12 bosons with Coulomb and linear forces in 2D

In the 2D continuum (ħ = 1), 12 bosons have H = Σ pᵢ²/2 + Σ (−1/rᵢⱼ + 2rᵢⱼ), with 66 pairs. Bound the lowest energy E at zero total momentum.

Final and intermediate bounds are rounded outwards (lower ones down, upper ones up), with their coefficients rounded in the safe direction. Gaps come from the printed numbers.

1. Hall and Post's identity. At zero total momentum Σ pᵢ² = Σ (pᵢ − pⱼ)²/12, so H is 1/6 of a sum over pairs of h = −∇² − 6/r + 12r.

2. A Coulomb envelope. Positive powers of r are convex in 1/r, so they lie above their tangents, and −∇² − g/r ≥ −g²/(2ℓ + 1)² at angular momentum ℓ.
Touching at r = 0.08, h ≥ −∇² + 1.92 − 6.0768/r ≥ 1.92 − 6.0768²/1 ≥ −35.01.
So E ≥ 11(−35.01) ≥ −385.2.

3. Local energies. If φu > 0 and Q = r(h − ε)(φu)/φ ≥ 0, then h ≥ ε at that angular momentum, by Barta's inequality. The polynomial u is the series solution of Q = 0, cut off and rounded down.
ε = −34.23, φ = exp(−7.1r): Q = −ru″ − (1 − 14.2r)u′ + (1.1 − 16.18r + 12r²)u.
Then u = 1 + 1.1r gives Q ≥ 0.65r − 5.80r² + 13.2r³ ≥ 0, as 5.80² ≤ 4·0.65·13.2.
Hence E ≥ 11(−34.23) ≥ −376.6.

4. A trial state. With all 12 in exp(−r²/2), the relative motion has the oscillator energy 11, half of it kinetic, and Σ⟨1/rᵢⱼ⟩ = 66·√(π/2) ≥ 82.718 and Σ⟨rᵢⱼ⟩ = 66·√(π/2) ≤ 82.719.

5. The upper bound. Stretching that state by t gives ⟨H⟩ ≤ 11/(2t²) − 82.718/t + 165.44t. At t = 0.13, E ≤ −289.3.

Result: −376.6 ≤ E ≤ −289.3. Relative to the trial state's kinetic energy, (11/2)/0.13² ≈ 325, the gaps are 29.5% (Coulomb envelope) and 26.9% (last polynomial). The pair's numerical solution, which guided each ε, would give −374.4 (uncertified).

Second case. 12 bosons have H = Σ pᵢ²/2 + Σ (−1/rᵢⱼ + 5rᵢⱼ), with 66 pairs.

1. Hall and Post's identity. At zero total momentum Σ pᵢ² = Σ (pᵢ − pⱼ)²/12, so H is 1/6 of a sum over pairs of h = −∇² − 6/r + 30r.

2. A Coulomb envelope.
Touching at r = 0.08, h ≥ −∇² + 4.8 − 6.192/r ≥ 4.8 − 6.192²/1 ≥ −33.55.
So E ≥ 11(−33.55) ≥ −369.1.

3. Local energies.
ε = −31.8, φ = exp(−7.5r): Q = −ru″ − (1 − 15r)u′ + (1.5 − 24.45r + 30r²)u.
Then u = 1 + 1.5r gives Q ≥ 0.3r − 6.68r² + 45r³ ≥ 0, as 6.68² ≤ 4·0.3·45.
ε = −31.31, φ = exp(−8.7r): Q = −ru″ − (1 − 17.4r)u′ + (2.7 − 44.38r + 30r²)u.
Then u = 1 + 2.7r + 2.47r² gives Q ≥ 0.01r + 2.799r² − 28.62r³ + 74.1r⁴ ≥ 0, as 28.62² ≤ 4·2.799·74.1.
The first polynomial gives E ≥ 11(−31.8) = −349.8, and the last E ≥ 11(−31.31) ≥ −344.5.

4. A trial state. As in the last case.

5. The upper bound. Stretching that state by t gives ⟨H⟩ ≤ 11/(2t²) − 82.718/t + 413.60t. At t = 0.124, E ≤ −258.0.

Result: −344.5 ≤ E ≤ −258.0. Relative to the trial state's kinetic energy, (11/2)/0.124² ≈ 358, the gaps are 31.0% (Coulomb envelope), 25.6% (first polynomial) and 24.2% (last polynomial). The pair's numerical solution would give −343.4 (uncertified).

Third case. 12 bosons have H = Σ pᵢ²/2 + Σ (−1/rᵢⱼ + 12rᵢⱼ), with 66 pairs.

1. Hall and Post's identity. At zero total momentum Σ pᵢ² = Σ (pᵢ − pⱼ)²/12, so H is 1/6 of a sum over pairs of h = −∇² − 6/r + 72r.

2. A Coulomb envelope.
Touching at r = 0.08, h ≥ −∇² + 11.52 − 6.4608/r ≥ 11.52 − 6.4608²/1 ≥ −30.23.
So E ≥ 11(−30.23) ≥ −332.6.

3. Local energies.
ε = −26.2, φ = exp(−8.5r): Q = −ru″ − (1 − 17r)u′ + (2.5 − 46.05r + 72r²)u.
Then u = 1 + 2.5r gives Q ≥ 2.7r − 43.2r² + 180r³ ≥ 0, as 43.2² ≤ 4·2.7·180.
ε = −25.4, φ = exp(−10r): Q = −ru″ − (1 − 20r)u′ + (4 − 74.6r + 72r²)u.
Then u = 1 + 4r + 5.35r² gives Q ≥ 9r² − 111.2r³ + 385.2r⁴ ≥ 0, as 111.2² ≤ 4·9·385.2.
The first polynomial gives E ≥ 11(−26.2) = −288.2, and the last E ≥ 11(−25.4) = −279.4.

4. A trial state. As in the last case.

5. The upper bound. Stretching that state by t gives ⟨H⟩ ≤ 11/(2t²) − 82.718/t + 992.63t. At t = 0.115, E ≤ −189.2.

Result: −279.4 ≤ E ≤ −189.2. Relative to the trial state's kinetic energy, (11/2)/0.115² ≈ 416, the gaps are 34.5% (Coulomb envelope), 23.8% (first polynomial) and 21.7% (last polynomial). The pair's numerical solution would give −275.2 (uncertified).